Lowest level of a polyomino of 14 squares with free and repulsive walls

· · · · A B · ·
· C D E F G H I
· J K L · · · ·
M N · · · · · ·

In the union of these 14 unit squares, a particle has the energy ∫|∇ψ|² + ∮αψ², so that ∂ψ/∂n + αψ = 0 on the boundary. Here α = 5 along the left of M, the bottom of FGHI and the top of HI; and α = 0 (free, or Neumann) on every other wall. Bound the lowest eigenvalue λ, in the continuum. How does λ respond to a change of one wall?

Bounds are rounded outwards (lower ones down, upper ones up). Gaps come from the printed bounds.

A constant ψ gives λ ≤ (5×7)/14 = 5/2. Along a straight run of squares, the energy per unit probability is at least the lowest level of an interval with the same length and end coefficients.

direction | runs | length | α at the ends | level ≥
along x | AB | 2 | 0, 0 | 0
along x | CDEFGHI | 7 | 0, 0 | 0
along x | JKL | 3 | 0, 0 | 0
along x | MN | 2 | 0, 5 | 0.510
along y | AF, BG | 2 | 0, 5 | 0.510
along y | CJN | 3 | 0, 0 | 0
along y | DK, EL | 2 | 0, 0 | 0
along y | H, I | 1 | 5, 5 | 5.218
along y | M | 1 | 0, 0 | 0

No square's two runs are cheaper than C's, so slicing gives only λ ≥ 0.

From above, try a piecewise bilinear ψ with these corner values:

 ·  ·  ·  ·  5  4  3  ·  ·
 · 20 19 14  7  4  1  0  0
 · 19 18 15  6  0  0  0  0
 2 13 16 15 14  ·  ·  ·  ·
 2 11 15  ·  ·  ·  ·  ·  ·

Summed over A to N, ∫|∇ψ|² = (34 + 34 + 12 + 100 + 388 + 168 + 60 + 4 + 0 + 118 + 34 + 310 + 610 + 88)/6 = 980/3 and ∫ψ² = (916 + 340 + 13002 + 9850 + 4162 + 732 + 84 + 4 + 0 + 9856 + 9232 + 5764 + 2068 + 6850)/36 = 15715/9. The integral of ψ² is 49/3 where α = 5. So λ ≤ 105/449 ≤ 0.2339.

Hersch's method gives each shared edge its own number p, and adds p∫ψ² over that edge to the energy on one side and −p∫ψ² on the other, which changes nothing in total. Each square then separates into intervals with these Robin coefficients at their ends (α at walls), and λ is at least the lowest square's level. The table gives each interval's two coefficients and its ground state, with rounded constants and coordinates measured within the square, and adds up the exact levels, each rounded down.

square | x ends: ground state | y ends: ground state | level ≥
A | (0, 0.43): cos(0.612x) | (−0.2, 0): cosh(0.463(1−y)) | 0.374 − 0.215 = 0.159
B | (−0.43, 0): cosh(0.707(1−x)) | (0.88, 0): cos(0.820(1−y)) | −0.500 + 0.673 = 0.173
C | (0, 0.08): cos(0.279x) | (0.09, 0): cos(0.296(1−y)) | 0.077 + 0.087 = 0.164
D | (−0.08, 0.25): cos(0.377x + 0.21) | (0.02, 0): cos(0.141(1−y)) | 0.141 + 0.019 = 0.160
E | (−0.25, 1.3): sin(0.729(1−x) + 0.51) | (−0.33, 0): cosh(0.608(1−y)) | 0.531 − 0.370 = 0.161
F | (−1.3, 0.55): cosh(1.37(1−x) + 0.42) | (5, 0.2): sin(1.43y + 0.28) | −1.887 + 2.047 = 0.160
G | (−0.55, 2.24): sin(0.539(1−x) + 0.24) | (5, −0.88): sinh(0.344y + 0.069) | 0.290 − 0.119 = 0.171
H | (−2.24, 2.19): cosh(2.24(1−x) + 2.2) | (5, 5): sin(2.28y + 0.43) | −5.021 + 5.218 = 0.197
I | (−2.19, 0): cosh(2.24(1−x)) | (5, 5): sin(2.28y + 0.43) | −5.019 + 5.218 = 0.199
J | (0, −0.06): cosh(0.247x) | (0.38, −0.09): cos(0.483y − 0.67) | −0.062 + 0.232 = 0.170
K | (0.06, 0.13): cos(0.431x − 0.14) | (0, −0.02): cosh(0.142y) | 0.185 − 0.021 = 0.164
L | (−0.13, 0): cosh(0.369(1−x)) | (0, 0.33): cos(0.545y) | −0.136 + 0.296 = 0.160
M | (5, −0.76): sin(0.425x + 0.085) | (0, 0): 1 | 0.181
N | (0.76, 0): cos(0.775(1−x)) | (0, −0.38): cosh(0.658y) | 0.601 − 0.434 = 0.167

Hence λ ≥ 0.159, set by A. Subdividing tightens this. Each row below uses the optimal p on its grid for the lower bound, and Rayleigh–Ritz with piecewise biquadratic functions for the upper one. Graded parts grow as 1:3:5:… from both ends.

parts per side | numbers p | functions | lower | upper | gap/upper | time
1 | 16 | 81 | 0.165 | 0.201 | 18% | 8 ms
2 equal | 88 | 273 | 0.177 | 0.195 | 9.2% | 20 ms
4 graded | 400 | 993 | 0.1864 | 0.1913 | 2.6% | 40 ms
8 graded | 1696 | 3777 | 0.1893 | 0.1907 | 0.73% | 0.1 s
16 graded | 6976 | 14721 | 0.19021 | 0.19055 | 0.18% | 0.7 s

With a single wall changed, the same two methods give these enclosures of λ, for seven of the 14 walls.

wall | α | lower | upper
top of HI | 5 → 0 | 0.1887 | 0.1894
bottom of FGHI | 5 → 0 | 0.1019 | 0.1023
left of M | 5 → 0 | 0.07998 | 0.08027
top of M | 0 → ∞ | 0.2573 | 0.2636
bottom of MN | 0 → ∞ | 0.2702 | 0.2712
right of I | 0 → ∞ | 0.1899 | 0.1906
right of B | 0 → ∞ | 0.1945 | 0.1952